Sums of squares for the chain with the chiral three-spin term XXZ in a field

Each site n ∈ ℤ has a spin ½, with Pauli matrices Xₙ, Yₙ, Zₙ, and

H = Σₙ [XₙXₙ₊₁Zₙ₊₂ − 0.25 Zₙ].

Bound the ground-state energy per site, e, by writing H as a constant plus squares.

Bounds are rounded outwards (lower ones down, upper ones up). Gaps come from the printed numbers.

Term by term, e ≥ −1.25. Anticommuting terms do better, with a term shared among its translates where that helps: (0.5X₁X₂Z₃ + 0.5X₂X₃Z₄ − 0.25Z₂)² = 0.5625, so e ≥ −0.75.

A square A†A has a nonnegative mean, and a Pauli string's lies in [−1, 1]. Write ≃ for equality once summed over translates.
A = 7 − 6Z₂ − 3iX₁Y₂ + 3X₁X₂Z₃ + 4X₂X₃Z₄ has A†A = 119 − 84Z₂ + 36X₁X₂ + 18Z₂Z₃ + 42X₁X₂Z₃ + 56X₂X₃Z₄ + 24X₁Z₂X₃Z₄ ≃ 119 − 84Z₁ + 36X₁X₂ + 18Z₁Z₂ + 98X₁X₂Z₃ + 24X₁Z₂X₃Z₄.
B = 9 − 2Z₃ + iX₁Y₂ + 4X₁X₂Z₃ + 5X₂X₃Z₄ + 5X₃X₄Z₅ has B†B = 152 − 36Z₃ − 16X₁X₂ − 8Z₂Z₃ + 72X₁X₂Z₃ + 90X₂X₃Z₄ + 90X₃X₄Z₅ − 10X₁Z₂X₃Z₄ ≃ 152 − 36Z₁ − 16X₁X₂ − 8Z₁Z₂ + 252X₁X₂Z₃ − 10X₁Z₂X₃Z₄.
The summand of H is then ≃ 0.0015 A†A + 0.00338 B†B − 0.69226 − 0.00232 Z₁ + 0.00008 X₁X₂ + 0.00004 Z₁Z₂ + 0.00124 X₁X₂Z₃ − 0.0022 X₁Z₂X₃Z₄, so e ≥ −0.69814, after subtracting the sizes of the leftover strings.

Matrix-product states of bond dimension χ give e ≤ −0.583 (χ = 2), −0.622 (χ = 4) and −0.624 (χ = 8 to 32). From its unrounded means, the best has ⟨A†A⟩ = 12.7 and ⟨B†B⟩ = 15. With their weights these contribute 0.019 + 0.051 = 0.070 to its excess of about 0.074 over −0.69814, and the leftover strings the rest. The best product state found has −0.5379, which puts the correlation energy at about 0.0861. Gaps to −0.624 below are fractions of that.

A semidefinite program finds the best squares built from all strings, of limited length, in a window of sites, with leftover terms of H bounded by their size:

most factors | most sites spanned | window | strings | e ≥ | gap | time
1 | 1 | 4 | 13 | −1.25 | 727% | 0.01 s
1 | 1 | 12 | 37 | −1.25 | 727% | 0.02 s
2 | 2 | 4 | 40 | −0.75001 | 146% | 0.02 s
2 | 2 | 10 | 112 | −0.741 | 136% | 0.09 s
2 | 3 | 6 | 100 | −0.683 | 69% | 0.08 s
3 | 3 | 4 | 112 | −0.75001 | 146% | 0.05 s
3 | 3 | 6 | 208 | −0.643 | 22% | 0.5 s
2 | 3 | 10 | 184 | −0.681 | 66% | 0.4 s
3 | 3 | 8 | 304 | −0.638 | 16% | 3 s
3 | 4 | 6 | 397 | −0.642 | 21% | 2 s

So −0.638 ≤ e ≤ −0.624. The lower bound comes from the row (3, 3, 8), by a separate certificate that is not printed.

uncertified mean | best row's optimum | trial state
XₙXₙ₊₁Zₙ₊₂ | −0.511 | −0.469
Zₙ | 0.505 | 0.621
XₙXₙ₊₁ | −0.373 | −0.437
ZₙZₙ₊₁ | 0.449 | 0.623
XₙZₙ₊₁Xₙ₊₂Zₙ₊₃ | −0.093 | −0.151